A ring of 25 squares around 1/2 of a flux quantum

· · · A B C ·
· D E F G H ·
· I J ○ ○ K ·
L M N O ○ P ·
Q R S T U V W
· · · X Y · ·

A flux f = 1/2 threads the hole ○, and the lettered unit squares are field-free, with Neumann walls. Bound the lowest eigenvalue λ₁ of the continuum magnetic Laplacian.

Bounds, including those on the difference between two levels, are rounded outwards (lower ones down, upper ones up). Gaps and that difference come from the printed bounds.

For an upper bound, let ψ have constant modulus, and let its phase change only across the strips from the hole to the outside: K and P of length 1; AF, BG, IJ and UY of length 2; OTX of length 3; LMNO of length 4. They cross at right angles in O, and add like resistors, to Σ1/length = 55/12, so λ₁ ≤ π²/(25×55/12) ≤ 0.0862.

From below, split ψ into its means on the squares and a remainder, which costs at least π². That gives 1/λ₁ ≤ 1/a + 1/π², where a is the lowest level of the squares' graph Laplacian, with the phase π on TU and XY. Less 0.0307, that matrix has these Gaussian pivots:

square | neighbours | diagonal | pivot
A | B F | 1.9693 | 1.969
B | A C G | 2.9693 | 2.462
C | B H | 1.9693 | 1.563
D | E I | 1.9693 | 1.969
E | D F J | 2.9693 | 2.462
F | A E G | 2.9693 | 1.923
G | B F H | 2.9693 | 1.632
H | C G K | 2.9693 | 1.210
I | D J M | 2.9693 | 2.310
J | E I N | 2.9693 | 1.654
K | H P | 1.9693 | 1.096
L | M Q | 1.9693 | 1.969
M | I L N R | 3.9693 | 2.822
N | J M O S | 3.9693 | 2.687
O | N T | 1.9693 | 1.597
P | K V | 1.9693 | 1.033
Q | L R | 1.9693 | 1.341
R | M Q S | 2.9693 | 1.358
S | N R T | 2.9693 | 1.177
T | O S U X | 3.9693 | 1.627
U | T V Y | 2.9693 | 2.355
V | P U W | 2.9693 | 1.611
W | V | 0.9693 | 0.348
X | T Y | 1.9693 | 1.194
Y | U X | 1.9693 | 0.0018

All 25 are positive, so a > 0.0307 and λ₁ ≥ 0.0306. On Crouzeix–Raviart triangles of diameter h:

h | edges | Liu's bound | linear Ritz | gap/Ritz | time
1 | 167 | 0.0335 | 0.0412 | 19% | 40 ms
1/2 | 634 | 0.0355 | 0.0387 | 8.3% | 50 ms
1/4 | 2468 | 0.0364 | 0.0378 | 3.7% | 70 ms
1/8 | 9736 | 0.03683 | 0.03733 | 1.3% | 0.5 s

Given Liu's bound on a higher level, Lehmann–Goerisch with quartic elements encloses two.

f | graph bound | given | λ₁ | λ₂ | strips' bound
1/16 | 0.000668 | λ₃ ≥ 0.236 | 0.0008139 to 0.0008140 | 0.1696 to 0.1697 | 3π²/22000 ≤ 0.00135
1/8 | 0.00265 | λ₃ ≥ 0.25 | 0.003240 to 0.003241 | 0.1553 to 0.1554 | 3π²/5500 ≤ 0.00539
1/4 | 0.0103 | λ₃ ≥ 0.283 | 0.01268 to 0.01269 | 0.1220 to 0.1221 | 3π²/1375 ≤ 0.0216
3/8 | 0.0220 | λ₃ ≥ 0.309 | 0.02685 to 0.02686 | 0.09197 to 0.09198 | 27π²/5500 ≤ 0.0485
7/16 | 0.0279 | λ₃ ≥ 0.316 | 0.03381 to 0.03382 | 0.08090 to 0.08092 | 147π²/22000 ≤ 0.0660
1/2 | 0.0306 | λ₃ ≥ 0.319 | 0.03707 to 0.03708 | 0.07626 to 0.07628 | 12π²/1375 ≤ 0.0862

At f = 1/2 they avoid crossing by 0.0391 to 0.0393, and the lower quartic state has these probabilities, in percent and uncertified:

  ·   ·   · 2.6 1.9 1.4   ·
  · 5.6 4.7 3.1 1.7 0.8   ·
  · 6.1 5.6   ○   ○ 0.1   ·
7.1 6.6 6.1 5.5   ○ 0.6   ·
7.2 6.8 6.0 5.0 3.4 1.8 1.6
  ·   ·   · 4.7 4.0   ·   ·